Moment hierarchy for the transverse-field Ising antiferromagnet on the kagome lattice with bonds across the hexagons, J = (1, 1), h = 1.5

Spins 1/2 with Pauli matrices X, Y, Z sit on the infinite kagome lattice with bonds across the hexagons. Its 2D cell has three sites (A1 to A3), and A2(0,1) is A2 shifted by (0,1) cells. Each cell's nine bonds form two symmetry classes:
class 1, J₁ = 1: A1–A2, A1–A2(0,1), A1–A3, A1–A3(−1,1), A2–A3, A2–A3(−1,0) (making a connected net)
class 2, J₂ = 1: A1–A1(1,0), A2–A2(1,−1), A3–A3(0,1) (diameters of the hexagons, making chains)
H = Σ J ZᵢZⱼ − h Σ Xᵢ counts each bond once, with h = 1.5. Bound the ground-state energy per site, e.

Bounds and proved ranges are rounded outwards (lower ends down, upper ends up). Gaps and percentages come from the printed numbers.

Let z₁, z₂ be the means of ⟨ZZ⟩ over each class and x that of ⟨X⟩ over the sites. Then e = 2z₁ + z₂ − 1.5 x. Squares give a first bound. Products are symmetrized, so that anticommuting strings cancel, and a string outside H is bounded by ±1.
Call A1 site 0 and A2, A3, A2(0,1), A3(−1,1), A1(1,0), A1(−1,0) sites 1 to 6, with T₁ = Z₀Z₁+Z₀Z₂+Z₀Z₃+Z₀Z₄, T₂ = Z₀Z₅+Z₀Z₆ and T₃ = X₀. For V = −1.9 − 0.3 T₁ − 0.3 T₂ + T₃,
  0 ≤ V² = 3.61 + 1.14 T₁ + 1.14 T₂ − 3.8 T₃ + 0.09 T₁² + 0.18 T₁T₂ − 0.6 T₁T₃ + 0.09 T₂² − 0.6 T₂T₃ + T₃².
On average T₁ = 4z₁, T₂ = 2z₂, T₃ = x, T₁² ≤ 12 + 4z₁, T₁T₂ ≤ 8, T₁T₃ = 0, T₂² ≤ 4, T₂T₃ = 0 and T₃² = 1, so 4.92 z₁ + 2.28 z₂ − 3.8 x ≥ −7.49.
Multiplying by 15/38 gives e ≥ −2.95658 + R, with the remainder R = 0.0579 z₁ + 0.1 z₂ (rounded away from zero). Since z₁ ≥ −1 and z₂ ≥ −1, R ≥ −0.1579. So e ≥ −3.1145.

Any state bounds e from above. These repeat a unit along the given cell vectors, perhaps with commuting or disjoint gates on top, so that interval arithmetic can evaluate them on the infinite lattice.
optimized unit | repeated by | e ≤
twelve unentangled spins | (2,0) (0,2) | −2.0564
twelve spins with 36 commuting gates exp(−iθSᶻSᶻ), one a bond, in local axes | (2,0) (0,2) | −2.0904
one 12-site cluster | (2,0) (0,2) | −2.0753
one 12-site cluster joined by three 4-site gates | (2,0) (0,2) | −2.0884

The matrix ⟨P†Q⟩ over any list of operators is positive semidefinite in every state. A ground state averaged over symmetries keeps its energy, so entries can be equated under translations and 12 point operations, and many vanish or coincide by spin symmetries and time reversal. Optimizing over the remaining entries, or moments, is a semidefinite program, whose dual certificate is verified in interval arithmetic. The list is centred on A1, with 1 included, and reach is the sum of an operator's sites' distances from the centre, in bonds. For example, with A1, A2, A1(1,0), A3 as sites 0 to 3, the matrix's real part includes
P \ Q | Z₀ | Z₁ | Z₂ | Z₃ | iY₀
Z₀ | 1 | z₁ | z₂ | z₁ | x
Z₁ | z₁ | 1 | ⟨Z₁Z₂⟩ | z₁ | 0
Z₂ | z₂ | ⟨Z₁Z₂⟩ | 1 | ⟨Z₂Z₃⟩ | 0
Z₃ | z₁ | z₁ | ⟨Z₂Z₃⟩ | 1 | 0
iY₀ | x | 0 | 0 | 0 | 1

rung | operators added (how many) | moments | e ≥ | relative gap to −2.0904 | uncertified z₁, z₂, x | seconds
1 | X, Y, Z to reach 1 (21); H's own bond strings to reach 1 (6) | 27 | −2.3724 | 13% | −0.42, −0.81, 0.49 | <0.1
2 | X, Y, Z to reach 3 (159); H's own bond strings to reach 6 (116) | 514 | −2.2584 | 8.0% | −0.33, −0.68, 0.61 | 0.7
3 | other Pauli strings on bonds to reach 2 (64) | 1097 | −2.1629 | 3.5% | −0.30, −0.67, 0.60 | 1
4 | X, Y, Z to reach 4 (297); H's own bond strings to reach 7 (202); other Pauli strings on bonds to reach 4 (400) | 3587 | −2.1513 | 2.9% | −0.30, −0.66, 0.59 | 39

Starting from rung 3's −2.1629, each group of operators is either dropped or extended by one shell, and the extensions' gains were used to choose rung 4:
operators | e ≥ if dropped | next reach (how many) | moments | e ≥ if extended
X, Y, Z | −2.2175 | 4 (297) | 1521 | −2.1599
H's own bond strings | −2.2973 | 7 (202) | 1505 | −2.1623
other Pauli strings on bonds | −2.2584 | 3 (272) | 2238 | −2.1536
Dropping H's own bond strings costs most, 0.1344 or 185% of that rung's gap. Of the extensions that were run, that of other Pauli strings on bonds gains most, 0.0093 or 13% of that rung's gap.

Rung 4 raises the −3.1145 worked out above to −2.1513, with a separate certificate that isn't printed. So −2.1513 ≤ e ≤ −2.0904, which is 0.0340 to 0.0949 below the unentangled state's −2.0564. Diagonalizing 15 sites with periods (2,−3) (1,1) gives an uncertified −1.9746, which the upper bound rules out for the infinite lattice. Minimizing and maximizing a mean under rung 3 and e ≤ −2.0904 bounds it too.
symmetry-averaged mean | rung 4, uncertified | best trial state | proved range
z₁ | −0.300 | −0.291 | −0.332 to −0.229
z₂ | −0.665 | −0.635 | −0.845 to −0.434
x | 0.591 | 0.583 | 0.400 to 0.765
ZZ on A1–A2(1,0) (2 steps) | 0.288 | not run | 0.176 to 0.408
ZZ on A1–A1(0,1) (2 steps) | 0.002 | not run | −0.120 to 0.099
ZZ on A1–A2(0,−1) (3 steps) | −0.272 | not run | −0.417 to 0.087
ZZ on A1–A1(1,1) (3 steps) | −0.002 | not run | not run
ZZ on A1–A1(0,2) (4 steps) | 0.524 | not run | not run

At other values of h, rung 3 and a state with commuting gates, its repeating unit and angles chosen afresh for each row, give these bounds, beside the rung's uncertified means:
h | e ≥ | e ≤ | relative gap | z₁ | z₂ | x | ZZ on A1–A2(1,0)
0 | −1.6667 | −1.6666 | 0.0060% | −0.33 | −1.00 | 0.00 | 0.33
0.5 | −1.7194 | −1.7122 | 0.42% | −0.33 | −0.95 | 0.22 | 0.33
1 | −1.8953 | −1.8527 | 2.3% | −0.32 | −0.79 | 0.46 | 0.32
2 | −2.4863 | −2.4087 | 3.2% | −0.27 | −0.55 | 0.69 | 0.25
2.5 | −2.8556 | −2.7810 | 2.7% | −0.24 | −0.43 | 0.78 | 0.20
3.5 | −3.7214 | −3.6853 | 0.98% | −0.14 | −0.20 | 0.92 | 0.09